Testing eleven moments of two boson modes

The a are boson annihilation operators. Does any state have these means?
  (a) ⟨a₂⟩ = 0.4, ⟨a₁²⟩ = −0.1, ⟨a₁a₂⟩ = 0.05, ⟨a₁†a₁⟩ = 0.5, ⟨a₂†a₁⟩ = 0.55, ⟨a₂†a₂⟩ = 0.3, ⟨a₂†a₁²⟩ = −0.2, ⟨a₂†²a₁⟩ = −0.2, ⟨a₁†²a₁²⟩ = 0.1, ⟨a₁†a₁²a₂⟩ = 0, ⟨a₁†a₂†a₁a₂⟩ = 0.05
  (b) ⟨a₂⟩ = 0.1, ⟨a₁²⟩ = −0.4, ⟨a₁a₂⟩ = 0.7, ⟨a₁†a₁⟩ = 1.2, ⟨a₂†a₁⟩ = 0, ⟨a₂†a₂⟩ = 0.1, ⟨a₂†a₁²⟩ = 0.3, ⟨a₂†²a₁⟩ = 0.7, ⟨a₁†²a₁²⟩ = 1.3, ⟨a₁†a₁²a₂⟩ = 0, ⟨a₁†a₂†a₁a₂⟩ = 0.5
  (c) ⟨a₂⟩ = 0.7, ⟨a₁²⟩ = −0.7, ⟨a₁a₂⟩ = −0.3, ⟨a₁†a₁⟩ = 0.5, ⟨a₂†a₁⟩ = 0.5, ⟨a₂†a₂⟩ = 0.2, ⟨a₂†a₁²⟩ = −0.1, ⟨a₂†²a₁⟩ = 0.1, ⟨a₁†²a₁²⟩ = 1.1, ⟨a₁†a₁²a₂⟩ = −0.4, ⟨a₁†a₂†a₁a₂⟩ = 0.1
  (d) ⟨a₂⟩ = −0.24, ⟨a₁²⟩ = 0, ⟨a₁a₂⟩ = 0.2, ⟨a₁†a₁⟩ = 1.06, ⟨a₂†a₁⟩ = 0.26, ⟨a₂†a₂⟩ = 0.16, ⟨a₂†a₁²⟩ = −0.08, ⟨a₂†²a₁⟩ = 0.52, ⟨a₁†²a₁²⟩ = 0.16, ⟨a₁†a₁²a₂⟩ = 0, ⟨a₁†a₂†a₁a₂⟩ = 0.16

(a) For A = x₁ + x₂·a₂† + x₃·a₁†² + x₄·a₁†a₂ with real x, every state has ⟨A†A⟩ = xᵀMx ≥ 0. Here Mᵢⱼ is the real part of ⟨Oᵢ†Oⱼ⟩, for the operators O in A. The given means are real, so the adjoint of each operator has the same mean:
  M₁₁ = 1; M₁₂ = ⟨a₂⟩; M₁₃ = ⟨a₁²⟩; M₁₄ = ⟨a₂†a₁⟩
  M₂₂ = 1 + ⟨a₂†a₂⟩; M₂₃ = ⟨a₂†a₁²⟩; M₂₄ = ⟨a₂†²a₁⟩
  M₃₃ = 2 + 4⟨a₁†a₁⟩ + ⟨a₁†²a₁²⟩; M₃₄ = 2⟨a₁a₂⟩ + ⟨a₁†a₁²a₂⟩
  M₄₄ = ⟨a₂†a₂⟩ + ⟨a₁†a₂†a₁a₂⟩
With the given numbers, M = [[1, 0.4, −0.1, 0.55], [0.4, 1.3, −0.2, −0.2], [−0.1, −0.2, 4.1, 0.1], [0.55, −0.2, 0.1, 0.35]]. No principal 2 × 2 minor is negative. Completing squares,
  20xᵀMx = (1/7)(11x₁ − 4x₂ + 2x₃ + 7x₄)² + (1/133)(19x₁ + 100x₂ − 36x₃)² + (2/12939)(230x₂ + 681x₃)² − (40622/681)x₂².

The squared forms are independent, so a negative coefficient makes xᵀMx negative for some x, and no state has these means. For example, A = 1 − a₂† − 2a₁†a₂ demands 2 − 2⟨a₂⟩ − 4⟨a₂†a₁⟩ + 5⟨a₂†a₂⟩ + 4⟨a₂†²a₁⟩ + 4⟨a₁†a₂†a₁a₂⟩ ≥ 0, but 2 − 2·0.4 − 4·0.55 + 5·0.3 + 4·(−0.2) + 4·0.05 = −0.1.

(b) With the given numbers, M = [[1, 0.1, −0.4, 0], [0.1, 1.1, 0.3, 0.7], [−0.4, 0.3, 8.1, 1.4], [0, 0.7, 1.4, 0.6]]. Completing squares,
  10xᵀMx = (1/6)(7x₂ + 14x₃ + 6x₄)² + (1/10)(10x₁ + x₂ − 4x₃)² + (1/615)(41x₂ − 194x₃)² − (593/41)x₃².

No state has these means: A = 3a₂† − 5a₁†a₂ + a₁†² demands 11 − 20⟨a₁a₂⟩ + 4⟨a₁†a₁⟩ + 34⟨a₂†a₂⟩ − 30⟨a₂†²a₁⟩ + 6⟨a₂†a₁²⟩ + 25⟨a₁†a₂†a₁a₂⟩ − 10⟨a₁†a₁²a₂⟩ + ⟨a₁†²a₁²⟩ ≥ 0, but 11 − 20·0.7 + 4·1.2 + 34·0.1 − 30·0.7 + 6·0.3 + 25·0.5 + 1.3 = −0.2.

(c) With the given numbers, M = [[1, 0.7, −0.7, 0.5], [0.7, 1.2, −0.1, 0.1], [−0.7, −0.1, 5.1, −1], [0.5, 0.1, −1, 0.3]]. Completing squares,
  10xᵀMx = (1/3)(5x₁ + x₂ − 10x₃ + 3x₄)² + (1/15)(5x₁ + 16x₂ + 29x₃)² − (1/135)(27x₂ + 143x₃)² + (3053/27)x₃².

No state has these means: A = 2 − a₂† − 3a₁†a₂ demands 5 − 4⟨a₂⟩ − 12⟨a₂†a₁⟩ + 10⟨a₂†a₂⟩ + 6⟨a₂†²a₁⟩ + 9⟨a₁†a₂†a₁a₂⟩ ≥ 0, but 5 − 4·0.7 − 12·0.5 + 10·0.2 + 6·0.1 + 9·0.1 = −0.3.

(d) With the given numbers, M = [[1, −0.24, 0, 0.26], [−0.24, 1.16, −0.08, 0.52], [0, −0.08, 6.4, 0.4], [0.26, 0.52, 0.4, 0.32]]. Completing squares,
  50xᵀMx = (1/50)(50x₁ − 12x₂ + 13x₄)² + (1/20)(−x₂ + 80x₃ + 5x₄)² + (3/37900)(979x₂ + 379x₄)² − (78817/3790)x₂².

No state has these means: A = 1 + a₂† − 2a₁†a₂ demands 2 + 2⟨a₂⟩ − 4⟨a₂†a₁⟩ + 5⟨a₂†a₂⟩ − 4⟨a₂†²a₁⟩ + 4⟨a₁†a₂†a₁a₂⟩ ≥ 0, but 2 + 2·(−0.24) − 4·0.26 + 5·0.16 − 4·0.52 + 4·0.16 = −0.16.